The Neumann gap of a polyomino of 21 squares

· · · · A · ·
· · B C D · E
· · F G H I J
K L M N O P ·
· · Q R · · ·
S T U · · · ·

With ∂ψ/∂n = 0 on the boundary of these 21 unit squares, the continuum −∇² has λ₁ = 0. Bound λ₂. Where is its eigenfunction steepest?

Bounds are rounded outwards (lower ones down, upper ones up). Widths come from the printed bounds.

Let m be the mean of ψ on a square. Over adjacent pairs, Σ(m − m′)² ≤ ∫|∇ψ|², and the variance within the squares is at most ∫|∇ψ|²/π². Adding the variances between and within them gives 1/λ₂ ≤ 1/a + 1/π², where a is the gap of the squares' graph Laplacian.

Dropping BF, DH, FM, HO, IP and QR leaves a tree. Join every pair of squares by its path. By Cauchy–Schwarz, 21/a is at most the largest total length of the paths through one link.

link | smaller side | sizes | each side's summed distances to it | total length
GN | ABCDEFGHIJ | 10, 11 | 19, 24 | 10×11 + 11×19 + 10×24 = 559
MN | KLMQSTU | 7, 14 | 13, 33 | 7×14 + 14×13 + 7×33 = 511
MQ | QSTU | 4, 17 | 6, 50 | 4×17 + 17×6 + 4×50 = 370
GH | EHIJ | 4, 17 | 6, 44 | 4×17 + 17×6 + 4×44 = 346
CG | ABCD | 4, 17 | 4, 46 | 4×17 + 17×4 + 4×46 = 320
QU | STU | 3, 18 | 3, 67 | 3×18 + 18×3 + 3×67 = 309
HI | EIJ | 3, 18 | 3, 61 | 3×18 + 18×3 + 3×61 = 291
TU | ST | 2, 19 | 1, 85 | 2×19 + 19×1 + 2×85 = 227
IJ | EJ | 2, 19 | 1, 79 | 2×19 + 19×1 + 2×79 = 215
CD | AD | 2, 19 | 1, 64 | 2×19 + 19×1 + 2×64 = 185
LM | KL | 2, 19 | 1, 57 | 2×19 + 19×1 + 2×57 = 171
NO | OP | 2, 19 | 1, 50 | 2×19 + 19×1 + 2×50 = 157
ST | S | 1, 20 | 0, 104 | 20 + 104 = 124
EJ | E | 1, 20 | 0, 98 | 20 + 98 = 118
AD | A | 1, 20 | 0, 83 | 20 + 83 = 103
KL | K | 1, 20 | 0, 76 | 20 + 76 = 96
OP | P | 1, 20 | 0, 69 | 20 + 69 = 89
BC | B | 1, 20 | 0, 66 | 20 + 66 = 86
FG | F | 1, 20 | 0, 53 | 20 + 53 = 73
NR | R | 1, 20 | 0, 52 | 20 + 52 = 72

So a ≥ 21/559 and λ₂ ≥ 0.0374. The full Laplacian has the diagonal (1, 2, 3, 3, 1, 3, 4, 4, 3, 2, 1, 2, 4, 4, 3, 2, 3, 2, 1, 2, 2). With 0.13 taken off it, the pivots are 0.870, 1.87, 2.34, 1.29, 0.870, 2.17, 2.52, 2.26, 2.43, 0.309, 0.870, 0.721, 1.76, 2.17, 1.06, −2.01, 2.53, 1.52, 0.870, 0.721, 0.0058. Only P's is negative, so a > 0.13 and λ₂ ≥ 0.128. From above, try a bilinear ψ with these corner values:

  ·   ·   ·   ·  −8  −8   ·   ·
  ·   ·  −3  −4  −7  −8 −15 −15
  ·   ·  −2  −3  −6  −8 −13 −14
  6   6   3   0  −4  −8 −11 −14
  6   6   6   4   0  −7  −9   ·
 24  22  15   9   5   ·   ·   ·
 24  22  17  15   ·   ·   ·   ·

Summed from A to U, ∫|∇ψ|² = (4 + 12 + 60 + 16 + 16 + 124 + 112 + 64 + 106 + 34 + 0 + 36 + 112 + 192 + 228 + 52 + 406 + 246 + 24 + 226 + 208)/6 = 1139/3, ∫ψ² = (2164 + 330 + 930 + 1900 + 7318 + 70 + 436 + 1552 + 3652 + 6100 + 1296 + 1008 + 436 + 96 + 924 + 2782 + 2800 + 852 + 19056 + 13108 + 7156)/36 = 36983/18 and ∫ψ = −1/2. Without its mean, ψ gives λ₂ ≤ 0.185. On triangles of diameter h, Crouzeix–Raviart elements with Liu's correction, and conforming linear ones, give these lower and upper bounds:

h | edges | lower | upper | width/upper | time
1 | 142 | 0.145 | 0.185 | 22% | 30 ms
1/2 | 536 | 0.155 | 0.171 | 9.4% | 30 ms
1/4 | 2080 | 0.1595 | 0.1656 | 3.7% | 60 ms
1/8 | 8192 | 0.1612 | 0.1637 | 1.5% | 0.5 s (also bounding λ₃ to λ₆)

As the last mesh also gives λ₃ ≥ 0.289, the level is simple. An accurate trial state spends these percentages of its kinetic energy in each square, uncertified:

 ·  ·  ·  · <1  ·  ·
 ·  ·  1  2  1  ·  1
 ·  ·  4  4  4  5  2
<1  1  7 10  8  2  ·
 ·  · 17  9  ·  ·  ·
 1 10 11  ·  ·  ·  ·

Q, T and U take 38% of it, on 14% of the area.